How low can the lattice energy of rigid-ion MnMg₂N₂ be, over all crystal structures?

Ions are modelled as classical hard spheres with central point charges: Mn²⁺ of radius 0.85 Å, Mg²⁺ of radius 0.7 Å and N³⁻ of radius 1.45 Å. Two ions that don't overlap have the energy Z_i Z_j/r, with r in Å, so the unit is e²/(4πε₀ Å), about 14.4 eV. The radii only define a model, which needn't reproduce a real compound. Bound E₀, the infimum of the Ewald energy per formula unit over all periodic arrangements with the composition MnMg₂N₂, at any density and with any cell.

Bounds are rounded outwards (lower ones down, upper ones up), and the separate crystals' energies up. Gaps come from the printed bounds, as does the final percentage saved, which is rounded up.

Onsager spreads each charge over its ion's surface. By Newton's theorem no pair energy changes, and the total with the self-energies Z²/(2R) is a nonnegative field energy. So E₀ ≥ −(4/0.85 + 8/0.7 + 18/1.45)/2 ≈ −(4.7059 + 11.4286 + 12.4138)/2 ≥ −14.28. Shells of like sign may overlap, since that only lowers their repulsion. So the cations' shells can grow by δ if the anions' shrink by δ. The best δ solves 4/(0.85 + δ)² + 8/(0.7 + δ)² = 18/(1.45 − δ)², and δ = 0.24 gives E₀ ≥ −(4/1.09 + 8/0.94 + 18/1.21)/2 ≈ −(3.6697 + 8.5106 + 14.876)/2 ≥ −13.53.

The contact distances are Mn–Mn 1.7, Mn–Mg 1.55, Mn–N 2.3, Mg–Mg 1.4, Mg–N 2.15, N–N 2.9, and the radius ratios are 0.59 and 0.48. Each structure type (or its antitype) below has its free parameters tuned within a range and is shrunk until ions touch. Only the nearest shells are listed.
type | N around Mn | N around Mg | touching, to 0.5% | volume (Å³) | E, at most
La₂O₂S (c/a = 1.4) | 6 at 2.42, 12 at 4.36–4.39 | 4 at 2.15, 1 at 2.92 | Mg–N | 57.8 | −11.377
The first is P-3m1 with a = 3.627 and c/a = 1.4, N at (1/3, 2/3, 0.24), Mg at (1/3, 2/3, 0.664), Mn at (0, 0, 0). Separate crystals, (1/3) Mn₃N₂ (corundum type, −10.881 each) + (2/3) Mg₃N₂ (corundum type, −11.640 each), give −11.387, which is lower.
The La₂O₂S type lies 2.153 above the better smearing bound. No shells overlap in it, so all of that is field energy.

More generally, replace each pair energy by a smooth h_ij(r) that is no larger beyond contact. If the matrix of Fourier transforms ĥ_ij(k) is positive semidefinite, the sum of h over all pairs and self-pairs is a sum of squares over k, so E₀ ≥ −[h_MnMn(0) + 2h_MgMg(0) + 2h_NN(0)]/2. A semidefinite program takes h_ij as a Gaussian-smoothed pair energy plus a polynomial in r² times a Gaussian, and interval arithmetic verifies it. Its dual is the relaxed optimum, a set of neighbour shells (uncertified, and counted only above 0.02 neighbours) that no crystal need have. Gaps are relative to the best lattice energy found.
method | N touching Mn | N touching Mg | h_MnMn(0), h_MgMg(0), h_NN(0) | lower bound | gap | seconds (per Gaussian width)
ionic radii | – | – | 4.706, 5.714, 6.207 | −14.28 | 25% | –
shifted radii | – | – | 3.670, 4.255, 7.438 | −13.53 | 19% | –
degree 3 | 5.53 | 7.05 | 3.219, 3.699, 6.983 | −12.292 | 7.9% | 1.3
degree 7 | 5.52 | 6.46 | 3.221, 3.728, 6.768 | −12.107 | 6.3% | 1.9
degree 15 | 5.45 | 6.35 | 3.2236, 3.7381, 6.7343 | −12.085 | 6.1% | 4.3
degree 23 | 5.45 | 6.35 | 3.223, 3.738, 6.734 | −12.084 | 6.1% | 7.5
So −12.084 ≤ E₀ ≤ −11.387.

nearest shells | relaxed optimum | La₂O₂S type
Mn around Mn | 5.11 at 4.22, 9 at 5.08 | 6 at 3.63, 2 at 5.08
Mg around Mn | 8.03 at 2.68, 10.6 at 4.04 | 6 at 2.70, 6 at 3.97
N around Mn | 5.45 at 2.30, 15 at 4.31 | 6 at 2.42, 12 at 4.36–4.39
Mg around Mg | 6.08 at 2.48, 13.1 at 3.86 | 3 at 2.68, 6 at 3.63
N around Mg | 6.35 at 2.15, 17.6 at 4.12 | 4 at 2.15, 1 at 2.92
N around N | 11.3 at 3.09, 9.1 at 4.38 | 3 at 3.21, 3 at 3.37
Without the hard cores between like charges, the gap grows by less than a hundredth of itself.

So forming MnMg₂N₂ from the separate crystals above can save at most 6.2% of their lattice energy.